A Jastrow factor for the transverse-field Ising model on an infinite decorated chain of three sites per cell

Each site has a spin ½ with Pauli matrices X, Y, Z, and a string is a product of these. H is the sum of h over all shifts of the site numbers by multiples of 3. Enclose the ground-state energy per cell, e₀, for
  (a) h = −Z₁Z₂ − 2Z₁Z₃ − 4Z₂Z₆ − 4Z₃Z₄ − X₁ − 2X₂ − X₃
  (b) h = Z₁Z₂ + Z₁Z₃ + Z₂Z₆ + Z₃Z₄ − 4X₁ − 4X₂ − 4X₃
  (c) h = −2Z₁Z₂ − Z₁Z₃ − Z₂Z₆ − Z₃Z₄ − X₁ − 3X₂ − 3X₃

Bounds are rounded outwards (lower ones down, upper ones up). Percentages come from the rounded numbers as printed.

(a) Call a bond broken if its ZZ term is positive, and let ψ be the product of a factor x for each broken bond. No off-diagonal element of H is positive, so the least value of Hψ/ψ is a lower bound (Barta). Flipping a spin multiplies ψ by x for each of its bonds that breaks, and by 1/x for each that heals. Divide the size of each ZZ coupling into shares for its first and second site. Then Hψ/ψ is a sum over sites of a field term, the coefficient of X times those factors, and a bond term, the shares of the broken bonds minus those of the others. Each site can be minimized separately. Take
bond | x | shares of its two sites
1–2 | 1/2 | 1/4, 3/4
1–3 | 3/5 | 1, 1
2–6 | 1/2 | 7/2, 1/2
3–4 | 3/5 | 2, 2
Each line names a site's bonds, up to shifts, and gives its field term plus its bond term for every pattern, in binary order with 1 for broken (00, 01, 10, 11 for two bonds):
  site 1 (3–4, 1–2, 1–3), x = (3/5, 1/2, 3/5), shares (2, 1/4, 1): −9/50 − 13/4, −1/2 − 5/4, −18/25 − 11/4, −2 − 3/4, −1/2 + 3/4, −25/18 + 11/4, −2 + 5/4, −50/9 + 13/4; least −347/100
  site 2 (1–2, 2–6), x = (1/2, 1/2), shares (3/4, 7/2): −1/2 − 17/4, −2 + 11/4, −2 − 11/4, −8 + 17/4; least −19/4
  site 3 (2–6, 1–3, 3–4), x = (1/2, 3/5, 3/5), shares (1/2, 1, 2): −9/50 − 7/2, −1/2 + 1/2, −1/2 − 3/2, −25/18 + 5/2, −18/25 − 5/2, −2 + 3/2, −2 − 1/2, −50/9 + 7/2; least −92/25
So e₀ ≥ −347/100 − 19/4 − 92/25 = −119/10 = −11.9.

For an upper bound, take the state (unnormalized, with Z = 1 on ↑), repeated every three sites:
  5|↑↑↑⟩ + |↓↑↑⟩ on sites 2, 6 and 7, with ⟨X₂⟩ = 5/13, ⟨Z₂⟩ = ⟨Z₂Z₆⟩ = 12/13, ⟨X₆⟩ = ⟨X₇⟩ = 0, ⟨Z₆⟩ = ⟨Z₇⟩ = ⟨Z₆Z₇⟩ = 1
A term's mean is the product of its parts' means in the blocks. This gives ⟨h⟩ = −12/13 − 2 − 4·(12/13) − 4 − 2·(5/13) = −148/13 ≤ −11.3846.

Hence −11.9 ≤ e₀ ≤ −11.3846, a gap of 4.5% of the trial energy's depth below the spectrum's mean (at 0). A ring of 12 sites gives −11.511 (uncertified).

(b) Take
bond | x | shares of its two sites
1–2 | 7/8 | 1/2, 1/2
1–3 | 7/8 | 1/2, 1/2
2–6 | 7/8 | 1/2, 1/2
3–4 | 7/8 | 1/2, 1/2
The site terms are
  sites 1 (3–4, 1–2, 1–3) and 3 (2–6, 1–3, 3–4), x = (7/8, 7/8, 7/8), shares (1/2, 1/2, 1/2): −343/128 − 3/2, −7/2 − 1/2, −7/2 − 1/2, −32/7 + 1/2, −7/2 − 1/2, −32/7 + 1/2, −32/7 + 1/2, −2048/343 + 3/2; least −3067/686
  site 2 (1–2, 2–6), x = (7/8, 7/8), shares (1/2, 1/2): −49/16 − 1, −4, −4, −256/49 + 1; least −207/49
So e₀ ≥ −3067/686 − 207/49 − 3067/686 = −4516/343 ≥ −13.1662.

For an upper bound, take the state, repeated every three sites:
  5|↑↑↑⟩ + 6|↑↑↓⟩ + 6|↑↓↑⟩ + 7|↑↓↓⟩ + 7|↓↑↑⟩ + 6|↓↑↓⟩ + 6|↓↓↑⟩ + 5|↓↓↓⟩ on sites 1, 2 and 3, with ⟨X₁⟩ = 71/73, ⟨Z₁⟩ = ⟨Z₂⟩ = ⟨Z₃⟩ = 0, ⟨X₂⟩ = ⟨X₃⟩ = 72/73, ⟨Z₁Z₂⟩ = ⟨Z₁Z₃⟩ = −12/73
This gives ⟨h⟩ = −12/73 − 12/73 − 4·(71/73) − 4·(72/73) − 4·(72/73) = −884/73 ≤ −12.1095.

Hence −13.1662 ≤ e₀ ≤ −12.1095, a gap of 8.7% of the trial energy's depth below the spectrum's mean (at 0). A ring of 12 sites gives −12.252.

(c) Take
bond | x | shares of its two sites
1–2 | 2/3 | 1/2, 3/2
1–3 | 4/5 | 1/4, 3/4
2–6 | 4/5 | 1/2, 1/2
3–4 | 4/5 | 3/4, 1/4
The site terms are
  site 1 (3–4, 1–2, 1–3), x = (4/5, 2/3, 4/5), shares (1/4, 1/2, 1/4): −32/75 − 1, −2/3 − 1/2, −24/25, −3/2 + 1/2, −2/3 − 1/2, −25/24, −3/2 + 1/2, −75/32 + 1; least −107/75
  site 2 (1–2, 2–6), x = (2/3, 4/5), shares (3/2, 1/2): −8/5 − 2, −5/2 − 1, −18/5 + 1, −45/8 + 2; least −29/8
  site 3 (2–6, 1–3, 3–4), x = (4/5, 4/5, 4/5), shares (1/2, 3/4, 3/4): −192/125 − 2, −12/5 − 1/2, −12/5 − 1/2, −15/4 + 1, −12/5 − 1, −15/4 + 1/2, −15/4 + 1/2, −375/64 + 2; least −247/64
So e₀ ≥ −107/75 − 29/8 − 247/64 ≥ −8.9111.

For an upper bound, take these blocks side by side, repeated every three sites:
  4|↑↑⟩ + 2|↑↓⟩ + |↓↑⟩ + |↓↓⟩ on sites 1 and 2, with ⟨X₁⟩ = ⟨Z₂⟩ = ⟨Z₁Z₂⟩ = 6/11, ⟨Z₁⟩ = ⟨X₂⟩ = 9/11
  2|↑⟩ + |↓⟩ on site 3, with ⟨X₃⟩ = 4/5, ⟨Z₃⟩ = 3/5
This gives ⟨h⟩ = −2·(6/11) − (9/11)·(3/5) − (6/11)·(3/5) − (3/5)·(9/11) − 6/11 − 3·(9/11) − 3·(4/5) = −39/5 = −7.8.

Hence −8.9111 ≤ e₀ ≤ −7.8, a gap of 14% of the trial energy's depth below the spectrum's mean (at 0). A ring of 12 sites gives −7.937.